How a potential on N polarizes the rest of HNF⁻

HNF⁻ lies in the yz plane, with z pointing from N to F and H on the +y side. It has N–H = 1.05 Å, N–F = 1.56 Å and ∠HNF = 95°. Ĥ is the Coulomb Hamiltonian of 14 electrons (4 more are frozen) in 9 orbitals: 3a′² 4a′² 5a′² 1a″² 6a′² 7a′² 2a″² of Hartree–Fock (RHF) in aug-cc-pVDZ, and the 2 virtual combinations closest to the STO-3G space. Its rounded integrals define a finite-basis problem, not the continuum one. Energies are in Eh, with totals counted from E(RHF) = −154.357 Eh. The Fock levels are 3a′ −1.254 (92% on F), 4a′ −0.746 (68% on N), 5a′ −0.368 (70% on F), 1a″ −0.347 (92% on F), 6a′ −0.316 (77% on F), 7a′ −0.199 (65% on N), 2a″ −0.093 (91% on N), 8a′ 0.589 (75% on N) and 9a′ 0.847 (55% on H). Percentages are uncertified weights of orbitals on atoms and, below, of vectors in excitations i → a of the RHF determinant (only the largest are listed).

ψ is the lowest of 302 ¹A′ states (in Cs), with energy E₀. Let O_b be the number of valence electrons on atom b, in Löwdin-orthogonalized projections of the valence STO-3G functions. Adding −εO_a to Ĥ, where a is N, changes ⟨O_b⟩ by εR_b to first order. Bound R_b, first when b is H. Bounds are rounded outwards. Widths are taken from the printed bounds; other table entries, intermediate steps and diagnostics use unrounded values.

As an exception, the self-response's ratio to the uncoupled one comes from the printed numbers. Its range is rounded outwards.

R_b = 2⟨f|K⁻¹|g⟩, where K = Ĥ − E₀, and f and g are the parts of O_aψ and O_bψ orthogonal to ψ. An untimed diagonalization, then verified, supplies ψ and the gap in K ⪰ Δ for each symmetry in which f has a part:
symmetry | states | lowest state | Δ | f consists of | ‖f‖ | ‖g‖ | ⟨f, g⟩
¹A′ | 301 | 84% 7a′ → 8a′ | 0.327 | 26% 4a′ → 9a′ and 23% 6a′ → 8a′ | 0.8072 | 0.6311 | −0.3682

For any x and y, with residuals r = f − Kx and s = g − Ky, J = ⟨f, y⟩ + ⟨x, s⟩ is off by ⟨r|K⁻¹|s⟩. As ‖2K⁻¹ − 1/Δ‖ ≤ 1/Δ, R_b lies in 2J + (⟨r, s⟩ ± ‖r‖‖s‖)/Δ (Barnsley–Robinson). With x = y = 0 this is (−0.3682 ± 0.8072×0.6311)/0.327 ≈ [−2.69, 0.44]. Taking x = f/ω, with f's mean excitation energy ω = 1.00, and y likewise, gives −0.6529 + (−0.01199 ± 0.2415×0.1475)/0.327 ≈ [−0.80, −0.58]. Later rows make J stationary in larger spaces: the span of O_cψ over all atoms c, or excitations of the determinant. Widths are relative to the uncertified R_b = −0.660.
x and y | dimension | ms | 2J | centre shift | ± | R_b | relative width | R_a
x = y = 0 | 0 | 0.5 | 0 | −1.126 | 1.558 | [−2.69, 0.44] | 474% | [0.00, 3.99]
x ∝ f, y ∝ g | 1 | 0.6 | −0.653 | −0.037 | 0.109 | [−0.80, −0.58] | 33% | [1.29, 1.66]
span of all O_cψ | 2 | 0.8 | −0.642 | −0.025 | 0.105 | [−0.78, −0.56] | 33% | [1.32, 1.69]
singles | 10 | 1 | −0.615 | −0.19 | 0.346 | [−1.15, −0.45] | 106% | [1.20, 2.47]
up to doubles | 75 | 2 | −0.606 | −0.194 | 0.24 | [−1.04, −0.55] | 74% | [1.32, 2.04]
up to triples | 195 | 2 | −0.6586 | −0.0057 | 0.0091 | [−0.674, −0.655] | 2.9% | [1.420, 1.481]

The 2 vectors made from the correlated ψ give an interval 2.2 times narrower than the 75 excitations of the determinant.

For all atoms, beside the uncertified sum over uncoupled RHF orbitals:
b | bonds from N | ⟨f, g⟩ | uncoupled | x ∝ f, y ∝ g | span of all O_cψ | up to triples | first of all the trial spaces to fix the sign
N | 0 | 0.6516 | 1.506 | [1.29, 1.66] | [1.32, 1.69] | [1.420, 1.481] | x ∝ f, y ∝ g
F | 1 | −0.2834 | −0.746 | [−1.01, −0.62] | [−1.02, −0.64] | [−0.812, −0.760] | x ∝ f, y ∝ g
H | 1 | −0.3682 | −0.760 | [−0.80, −0.58] | [−0.78, −0.56] | [−0.674, −0.655] | x ∝ f, y ∝ g

The signs provably alternate with the number of bonds. By the best bounds on R_a, the self-response is 0.94 to 0.99 times the uncoupled one.